A Schur complement for the Bose–Hubbard model on a triangle

The bonds ⟨ij⟩ are 1–2, 1–3, 2–3. N bosons have H = −Σ t(bᵢ†bⱼ + bⱼ†bᵢ) + Σ U nᵢ(nᵢ − 1)/2. Enclose the lowest eigenvalue E₀ for
  (a) N = 4; t = 3; U = 20
  (b) N = 4; t = 1; U = 20
  (c) N = 4; t = 1; U = 4

Bounds, including intermediate ones, are rounded outwards (lower ones down, upper ones up). Percentages come from the rounded numbers as printed.

(a) Use the symmetric wavefunction ψ of the N positions, labelled by the sites' occupations. A hop from a site with n bosons then carries a factor n. No off-diagonal element is positive, so by Perron–Frobenius some ground state is nonnegative and has every symmetry. Up to the site permutations (1 2 3) and (1 2), the amplitudes (with their weights) are ψ₁ on 400 (3), ψ₂ on 310 (24), ψ₃ on 220 (18), ψ₄ on 211 (36). The weight w counts the configurations that share an amplitude, times N!/Π nᵢ!. H is symmetric for the squared norm Σ wψ², and ⟨H⟩ = Σ wψ(Hψ)/Σ wψ². On the amplitudes, H acts as
  (Hψ)₁ = 120ψ₁ − 24ψ₂
  (Hψ)₂ = −3ψ₁ + 57ψ₂ − 9ψ₃ − 9ψ₄
  (Hψ)₃ = −12ψ₂ + 40ψ₃ − 12ψ₄
  (Hψ)₄ = −6ψ₂ − 6ψ₃ + 8ψ₄

Single out ψ₄, which has the lowest diagonal entry. Call its index a, and write Hₐₖ for the coefficient of ψₖ in (Hψ)ₐ. The block Q of the other amplitudes has no positive off-diagonal element. So for any positive vector u, it exceeds the diagonal matrix of the ratios dₖ = (Qu)ₖ/uₖ by a sum of squares. Eliminating those amplitudes then proves H ≥ E, if E is below every dₖ and Σₖ HₐₖHₖₐ/(dₖ − E) ≤ Hₐₐ − E. With u = (1, …, 1) the ratios are 96, 45, 28, and E = 3.72 passes:
  54/(45 − 3.72) + 72/(28 − 3.72) ≤ 4.2736 ≤ 8 − 3.72 = 4.28.

With u = (1, 3, 5) the ratios are 48, 41, 164/5, and E = 4.03 passes:
  54/(41 − 4.03) + 72/(164/5 − 4.03) ≤ 3.9633 ≤ 8 − 4.03 = 3.97.

For an upper bound, ψ = (1, 3, 5, 12) has Hψ = (48, 15, 20, 48) and ⟨H⟩ = (144 + 1080 + 1800 + 20736)/(3 + 216 + 450 + 5184) = 7920/1951 ≤ 4.0595. Second-order perturbation theory, Hₐₐ − Σₖ HₐₖHₖₐ/(Hₖₖ − Hₐₐ), gives 8 − 54/49 − 9/4 ≈ 4.648, provably too high.

Hence 4.03 ≤ E₀ ≤ 4.0595, a gap of 0.19% of the trial energy's depth below the best unsymmetrized configuration (at 20). Numerically (uncertified) E₀ ≈ 4.0496, so the lower bound has 66% of the slack.

(b) Now
  (Hψ)₁ = 120ψ₁ − 8ψ₂
  (Hψ)₂ = −ψ₁ + 59ψ₂ − 3ψ₃ − 3ψ₄
  (Hψ)₃ = −4ψ₂ + 40ψ₃ − 4ψ₄
  (Hψ)₄ = −2ψ₂ − 2ψ₃ + 16ψ₄

Single out ψ₄. With u = (1, …, 1) the ratios are 112, 55, 36, and E = 15.45 passes:
  6/(55 − 15.45) + 8/(36 − 15.45) ≤ 0.5411 ≤ 16 − 15.45 = 0.55.

With u = (1, 1, 2) the ratios are 112, 52, 38, and E = 15.48 passes:
  6/(52 − 15.48) + 8/(38 − 15.48) ≤ 0.5196 ≤ 16 − 15.48 = 0.52.

For an upper bound, ψ = (0, 1, 2, 11) has Hψ = (−8, 20, 32, 170) and ⟨H⟩ = (480 + 1152 + 67320)/(24 + 72 + 4356) = 5746/371 ≤ 15.4879. Second-order perturbation theory gives 16 − 6/43 − 1/3 ≈ 15.527, provably too high.

Hence 15.48 ≤ E₀ ≤ 15.4879, a gap of 0.18% of the trial energy's depth below the best unsymmetrized configuration (at 20). Numerically E₀ ≈ 15.48467, so the lower bound has 59% of the slack.

(c) Now
  (Hψ)₁ = 24ψ₁ − 8ψ₂
  (Hψ)₂ = −ψ₁ + 11ψ₂ − 3ψ₃ − 3ψ₄
  (Hψ)₃ = −4ψ₂ + 8ψ₃ − 4ψ₄
  (Hψ)₄ = −2ψ₂ − 2ψ₃

Single out ψ₄. With u = (1, …, 1) the ratios are 16, 7, 4, and E = −2 passes:
  6/(7 + 2) + 8/(4 + 2) ≤ 2.0000 ≤ 2.

With u = (1, 2, 3) the ratios are 8, 6, 16/3, and E = −1.88 passes:
  6/(6 + 1.88) + 8/(16/3 + 1.88) ≤ 1.8705 ≤ 1.88.

For an upper bound, ψ = (1, 4, 6, 11) has Hψ = (−8, −8, −12, −20) and ⟨H⟩ = (−24 − 768 − 1296 − 7920)/(3 + 384 + 648 + 4356) = −1112/599 ≤ −1.8564. Second-order perturbation theory gives −6/11 − 1 ≈ −1.545, provably too high.

Hence −1.88 ≤ E₀ ≤ −1.8564, a gap of 0.40% of the trial energy's depth below the best unsymmetrized configuration (at 4). Numerically E₀ ≈ −1.8579, so the lower bound has 94% of the slack.